An off-centre donor in a parabolic dot and a magnetic field

The confinement has ω_x = 0.1, ω_y = 0.1 and ω_z = 0.1, and B = 1 lies along z. In effective atomic units and without spin, H = ½(p + A)² + 0.005x² + 0.005y² + 0.005(z − 1)² − 1/r, with A = (−½y, ½x, 0). Enclose E, the lowest level with L_z = m = 0, in the 3D continuum.

Bounds, including intermediate ones, are rounded outwards (lower ones down, upper ones up). Gaps and percentages come from the printed numbers.

In this sector H = H₀ − 1/r with H₀ = ½p² + 0.13ρ² + 0.005z² − 0.01z + 0.005, where ρ² = x² + y². Its transverse frequency is 0.5099. Its spectrum in the sector starts at E₀ = 0.5099 + 0.5·0.1 ≈ 0.5599.

Dropping the harmonic terms leaves the Coulomb level n = 1, so E ≥ −1/2. By the diamagnetic inequality, 0.455(p + A)² − 1/r ≥ −0.5/0.91. The rest of H is at least 0.0690, so E ≥ −0.4805. Giving 0.42p² to the attraction puts its level n = 1 at −0.5/0.84. Then H₀ − 0.42p² starts at 0.5599·√0.16 ≥ 0.2239. Together, E ≥ −0.3714. From above, the trial function e^(−λr) with nℓ = 1s has ⟨H⟩ = 0.5λ² − λ + 0.005 + 0.265/λ², and λ = 1.3 gives E ≤ −0.2931.

To prove E ≥ ε, show that H − ε has no negative eigenvalue. For a share t of the kinetic energy, write H − ε = [t(p² + λ²)/2 − 1/r] + W. The bracket is diagonal in the Sturmians, which are Coulomb functions with the common exponent λ and ⟨1/r⟩ = 1. Its entries are tλn − 1, with n = radial nodes + ℓ + 1, so only the first few are negative. If W ≥ 0, then W ≥ WP(PWP)⁻¹PW for any projector P (Aronszajn), and with P on a few Sturmians that leaves a finite matrix. For one function φ, with w = ⟨s, Wφ⟩ on each Sturmian s, the determinant changes sign, so that one negative eigenvalue is lifted, if ⟨φ, Wφ⟩ + Σw²/(tλn − 1) < 0. Sturmians left out of a table have w = 0.

Take t = 0.6, λ = 1.5 and ε = −0.3246. Then H₀ − 0.3p² starts at 0.55990·√0.4 ≥ 0.35411. That is at least ε + tλ²/2 = 0.3504, so W ≥ 0. For the single Sturmian φ with nℓ = 1s,
  Wφ = [0.6/r − 0.7954 + 0.13ρ² + 0.005z² − 0.01z]φ.
The table has each operator's element between s and φ at λ = 1. By scaling, w is their sum with the weights −0.7954/1.5 ≈ −0.530267, 0.13/1.5³ ≈ 0.0385185, 0.005/1.5³ ≈ 0.00148148 and −0.01/1.5² ≈ −0.00444444, plus 0.6 for s = φ.
s (nℓ) | overlap | ρ² | z² | z | w | tλn − 1 | w²/(tλn − 1)
1s | 1 | 2 | 1 | 0 | 0.14825 | −0.1 | −0.21978
2s | −√2/2 | −3√2 | −3√2/2 | 0 | 0.20839 | 0.8 | 0.054283
2p | 0 | 0 | 0 | √2 | −0.0062854 | 0.8 | 4.94e-5
3s | 0 | 2√3 | √3 | 0 | 0.13600 | 1.7 | 0.010880
3p | 0 | 0 | 0 | −√2/2 | 0.0031427 | 1.7 | 5.81e-6
3d | 0 | −√6 | √6 | 0 | −0.090722 | 1.7 | 0.0048415
4s | 0 | −1 | −1/2 | 0 | −0.039259 | 2.6 | 5.93e-4
4d | 0 | 1 | −1 | 0 | 0.037037 | 2.6 | 5.28e-4
The last column and ⟨φ, Wφ⟩ = 0.14825 add up to −3.5e-4 < 0. That lifts the bracket's only negative entry, so E ≥ −0.3246.

A mixture φ = Σ c·s does better, at t = 0.86, λ = 1.1 and ε = −0.321. Then H₀ − 0.43p² starts at 0.55990·√0.14 ≥ 0.20949. That covers ε + tλ²/2 = 0.1993. With ⟨X⟩ for ⟨s, Xφ⟩ at λ = 1.1,
  w = ⟨s, Wφ⟩ = 0.154·n·c − 0.279⟨1⟩ + 0.13⟨ρ²⟩ + 0.005⟨z²⟩ − 0.01⟨z⟩.
s (nℓ) | c | ⟨1⟩ | ⟨ρ²⟩ | ⟨z²⟩ | ⟨z⟩ | w | tλn − 1 | w²/(tλn − 1)
1s | 15 | 12.3507 | 16.1643 | 8.08216 | 0 | 1.0059 | −0.054 | −18.738
2s | 2 | −6.0060 | −26.777 | −13.388 | 0 | −1.2563 | 0.892 | 1.7694
2p | 0 | 0 | 0 | 0 | 12.573 | −0.12573 | 0.892 | 0.0177
3s | 0 | −2.2268 | 9.5941 | 4.7970 | 0 | 1.8925 | 1.838 | 1.9486
3p | 0 | 0 | 0 | 0 | −2.1542 | 0.021542 | 1.838 | 2.52e-4
3d | 0 | 0 | −14.592 | 14.592 | 0 | −1.8240 | 1.838 | 1.8101
4s | 0 | 0 | 7.8556 | 3.9278 | 0 | 1.0409 | 2.784 | 0.38918
4p | 0 | 0 | 0 | 0 | −2.6135 | 0.026135 | 2.784 | 2.45e-4
4d | 0 | 0 | −1.4805 | 1.4805 | 0 | −0.18506 | 2.784 | 0.0123
5s | 0 | 0 | −4.7517 | −2.3759 | 0 | −0.62960 | 3.73 | 0.106
5d | 0 | 0 | 3.9756 | −3.9756 | 0 | 0.49695 | 3.73 | 0.0662
Here Σ cw = 12.58 and the last column sums to −12.62. Their total is negative, so E ≥ −0.321.

Now P takes all Sturmians with n ≤ N. The upper bound is Rayleigh–Ritz's in the same shells, with its own λ, and both are checked in interval arithmetic.
N | functions | λ | t | lower | upper | gap/binding | seconds, given λ
1 | 1 | 1.4 | 0.66 | −0.3226 | −0.293 | 0.034 | 0.01
2 | 3 | 1.9 | 0.414 | −0.3204 | −0.3078 | 0.014 | 0.01
3 | 6 | 1.5 | 0.598 | −0.31786 | −0.3161 | 0.0020 | 0.01
5 | 15 | 1.5 | 0.597 | −0.317400 | −0.317248 | 1.7e-4 | 0.02
7 | 28 | 2 | 0.379 | −0.317316 | −0.3172996 | 1.9e-5 | 0.02
10 | 55 | 2.5 | 0.256 | −0.31730563 | −0.31730545 | 2.1e-7 | 0.02
With E₀ ≈ 0.559901951, the binding energy obeys 0.87720740 ≤ E₀ − E ≤ 0.87720759, and relative gaps use its lower end. The earlier lower bounds fall short of the best upper one by 21% (free atom), 19% (diamagnetic inequality), 6.2% (shared kinetic energy), 0.83% (one-function projection) and 0.42% (mixture). For a host like InAs (mass 0.023, permittivity 15) the energy unit is 2.78 meV, so this level lies about 2.44 meV below E₀ at 0.553 T.

Perturbation theory from −1/2 adds 0.27 at first order, and −0.2516 (ℓ = 0), −0.000225 (ℓ = 1) and −5/96 (ℓ = 2) at second order. Its total, −0.534, is below the best lower bound by 25% of the binding energy.

Keeping only the lowest angular momenta, at N = 7 and the same λ, with t searched afresh:
max ℓ | its weight in ψ at N = 10 (uncertified) | lower | upper
0 | 0.9936 | −0.3186 | −0.3103
1 | 1.7e-4 | −0.3186 | −0.3104
2 | 0.0061 | −0.317348 | −0.31709
3 | 7.0e-6 | −0.317346 | −0.31710
4 | 1.1e-4 | −0.317317 | −0.317292

The best Ritz function's moments (uncertified), with the first trial's in brackets, are ⟨1/r⟩ ≈ 1.21 (1.30), ⟨ρ²⟩ ≈ 1.06 (1.18), ⟨z²⟩ ≈ 0.720 (0.592) and ⟨z⟩ ≈ 0.0222 (0).

Other levels, bounded the same way:
sector | level | lower | upper | level − E ≥ | ≤
m = −1 | 1 | 0.07284 | 0.07285 | 0.39014 | 0.39016
m = −2 | 1 | 0.18998 | 0.18999 | 0.50728 | 0.50730
m = −3 | 1 | 0.25563 | 0.25565 | 0.57293 | 0.57296

The sector's lowest level of H + gz is concave in g, and its slope is the mean ⟨z⟩. So the chords between lower bounds at ±g and E ≤ −0.31730545 enclose that mean.
g | lower at g | lower at −g | mean ≥ | ≤
0.003 | −0.31724907 | −0.31738226 | 0.0187 | 0.0257
0.0003 | −0.31729909 | −0.31731245 | 0.0212 | 0.0234
0.00003 | −0.31730497 | −0.31730636 | 0.016 | 0.031